Particular solutions in a notched pentagon

The vertices are A(0, 0), B(2, 2), C(5, 3), D(1, 4) and E(0, 1), anticlockwise. Enclose the lowest eigenvalues of the continuum −∇² with hard walls.

Bounds are rounded outwards (lower ones down, upper ones up), and the relative error ε is rounded up.

In polar coordinates about a corner, with θ = 0 on the next side and continuous across the polygon, write [ν] = J_ν(2.07r) sin νθ. If ν is a multiple of 180°/angle, this vanishes on both adjacent sides. The sum u of the terms below solves −∇²u = 2.07²u exactly, and is fitted to be small on the walls. Every fit starts from an accurate finite-element estimate of the level.

corner | angle | terms | r, θ at (1.6, 2.8) | value there
A | 45° | −1.17[4] | 3.225, 15.3° | −0.2424
B | 206.57° | 1.47[0.871] − 0.59[1.743] − 0.36[2.614] − 0.26[3.486] + 0.31[4.357] − 0.25[5.228] | 0.8944, 98.1° | 0.9026
C | 32.47° | −0.2[5.543] | 3.406, 17.4° | −0.0721
D | 94.40° | 1.84[1.907] − 0.49[3.814] | 1.342, 45.0° | 0.8880
E | 161.57° | 0.64[1.114] − 0.31[2.228] − 1.1[3.342] − 0.25[4.456] − 0.54[5.571] | 2.408, 138.4° | −0.4757

side | u at its midpoint, corner by corner | proved bound on its size along the side
AB | 0.005 − 0.449 + 0.473 = 0.029 | 0.034
BC | −0.185 − 0.124 + 0.276 = −0.033 | 0.035
CD | 0.094 − 0.424 + 0.310 = −0.020 | 0.024
DE | −0.3319 + 0.3296 − 0.0015 = −0.0038 | 0.020
EA | 0.0465 − 0.0341 − 0.0264 = −0.0140 | 0.020

On the disc of radius 0.85 about (1.6, 2.8), the angular mean of u is 1.000 J₀(2.07r), whose square integrates to 1.000²π×0.85²(J₀² + J₁²), with J₀ = 0.364 and J₁ = 0.580 at the rim. So ‖u‖ ≥ 1.03. Then ε = (wall maximum)√area/‖u‖ ≤ 0.035√7/1.03 ≤ 0.090, and Moler–Payne puts a level between 2.07²/(1 ± ε), in [3.93, 4.71]. It is λ₁, since finite elements prove λ₂ ≥ 7.62. Longer sums, with the wavenumber refitted, give:

terms | relative error ε | lower | upper | time
16 | 0.042 | 4.13 | 4.50 | 0.2 s
24 | 0.0025 | 4.288 | 4.310 | 0.3 s
32 | 0.00031 | 4.2975 | 4.3003 | 0.4 s
40 | 3.9×10⁻⁵ | 4.29872 | 4.29907 | 0.5 s
48 | 2.9×10⁻⁶ | 4.298883 | 4.298909 | 0.5 s

With one corner left out and all 32 terms placed at the others, ε is 0.16 without B (ν = 0.871), 0.0026 without D (ν = 1.907), 0.0018 without E (ν = 1.114), 0.00054 without C (ν = 5.543) and 0.00049 without A (ν = 4).

Higher levels are enclosed in the same way, and numbered by finite-element bounds on their neighbours.

level | the one before ≤ | the next ≥ | ε, 48 terms | enclosure
2 | 4.30 | 9.98 | 3.0×10⁻⁵ | 7.68661 to 7.68708
3 | 7.69 | 13.2 | 6.2×10⁻⁵ | 10.0816 to 10.0830
4 | 10.1 | 14.0 | 0.00026 | 13.4636 to 13.4707